Casimir inequalities for a spin-½ Heisenberg strip with four sites and one octagon per cell

Each cell n ∈ ℤ has spins aₙ, bₙ, cₙ and dₙ of length ½ (ħ = 1), and

H = Σₙ [aₙ·bₙ + 2 (aₙ·dₙ + cₙ·bₙ₊₁) + bₙ·aₙ₊₁ + dₙ·cₙ₊₁].

Bound the ground-state energy per cell, e, in exact rationals by adding angular momenta.

Bounds and percentage ranges are rounded outwards (lower ends down, upper ends up). The gap and percentages come from the printed bounds.

Averaged over n, let x = ⟨aₙ·bₙ⟩, y = ⟨aₙ·dₙ + cₙ·bₙ₊₁⟩/2, z = ⟨bₙ·aₙ₊₁⟩ and u = ⟨dₙ·cₙ₊₁⟩, so that e = x + 4y + z + u. A block here is two groups of spins, with one coupling inside each and one between them. The pairs in a group of total length A add up to [A(A + 1) − Σs(s + 1)]/2, and groups of lengths A ≥ B have a scalar product in [−B(A + 1), AB]. A block's lowest level, averaged over its images under the lattice's symmetries, is a linear inequality on the means, and a linear program combines these.

Single bonds give x ≥ −3/4, y ≥ −3/4, z ≥ −3/4 and u ≥ −3/4, so e ≥ −3/4 − 3 − 3/4 − 3/4 = −21/4 = −5.25.

Blocks of three spins:
- a₁·(b₁ + d₁) ≥ −½×(1 + 1), so x + y ≥ −1 (the last optimum had −3/2).
- a₂·(b₁ + d₂) ≥ −½×(1 + 1), so y + z ≥ −1 (was −3/2).
- d₁·(a₁ + c₂) ≥ −½×(1 + 1), so y + u ≥ −1 (was −3/2).
Then e = (x + y) + y + (y + z) + (y + u) ≥ −1 − 3/4 − 1 − 1 = −15/4 = −3.75. An optimal point is x = −1/4, y = −3/4, z = −1/4, u = −1/4. Such blocks of four, five or six gain nothing in x, y, z and u alone.

All two-group blocks of up to six among seven consecutive spins (ordered a₁, b₁, c₁, d₁, a₂, …), with 15 unknowns, stay at −15/4.

From above, take products of blocks in which two groups at full length are coupled to their least total spin. The projection theorem gives the moments, and a bond between blocks has their product. Periods of 1 and 2 cells were searched.
- Single spins, repeated every cell: point a₁, c₁ up and b₁, d₁ down. Then x = −1/4, y = −1/4, z = −1/4 and u = −1/4, so e ≤ −7/4 = −1.75.
- Pairs, repeated every cell: couple a₁ with d₁ to a singlet, so that ⟨a₁·d₁⟩ = −3/4; likewise c₁ with b₂. Then x = 0, y = −3/4, z = 0 and u = 0, so e ≤ −3.
- Up to five spins: nothing lower was found.

Numerically, weighted clusters of 13 spins certify e ≥ −3.228 (0.4 s for the best cluster tried), and a matrix-product state of bond dimension 32 certifies e ≤ −3.161 (0.8 s). The gap between the rational bounds −15/4 and −3 is 0.750, about 24% of |e| ≈ 3.161. By the numerical bounds, the rational lower bound's own error is 69 to 79% of that gap.

The matrix-product state has x = −0.1157, y = −0.7026, z = −0.1137 and u = −0.1216 (uncertified). Its excess over −15/4 is the sum of each inequality's slack times its multiplier:

inequality | slack | multiplier | product
x + y ≥ −1 | 0.1817 | 1 | 0.1817
y ≥ −3/4 | 0.0474 | 1 | 0.0474
y + z ≥ −1 | 0.1837 | 1 | 0.1837
y + u ≥ −1 | 0.1758 | 1 | 0.1758

These products, from the rounded means, add up to 0.5886.

With coupling J on the x, z and u bonds, e = Jx + 4y + Jz + Ju. Other blocks then matter too:
- a₂·(b₁ + b₂ + d₂) ≥ −½×(3/2 + 1), so x + y + z ≥ −5/4.
- b₁·(a₁ + a₂) ≥ −½×(1 + 1), so x + z ≥ −1.

J | optimal x, y, z, u | e ≥
0 to 2 | −1/4, −3/4, −1/4, −1/4 | −3 − (3/4)J
2 to 8 | −1/4, −1/4, −3/4, −3/4 | −1 − (7/4)J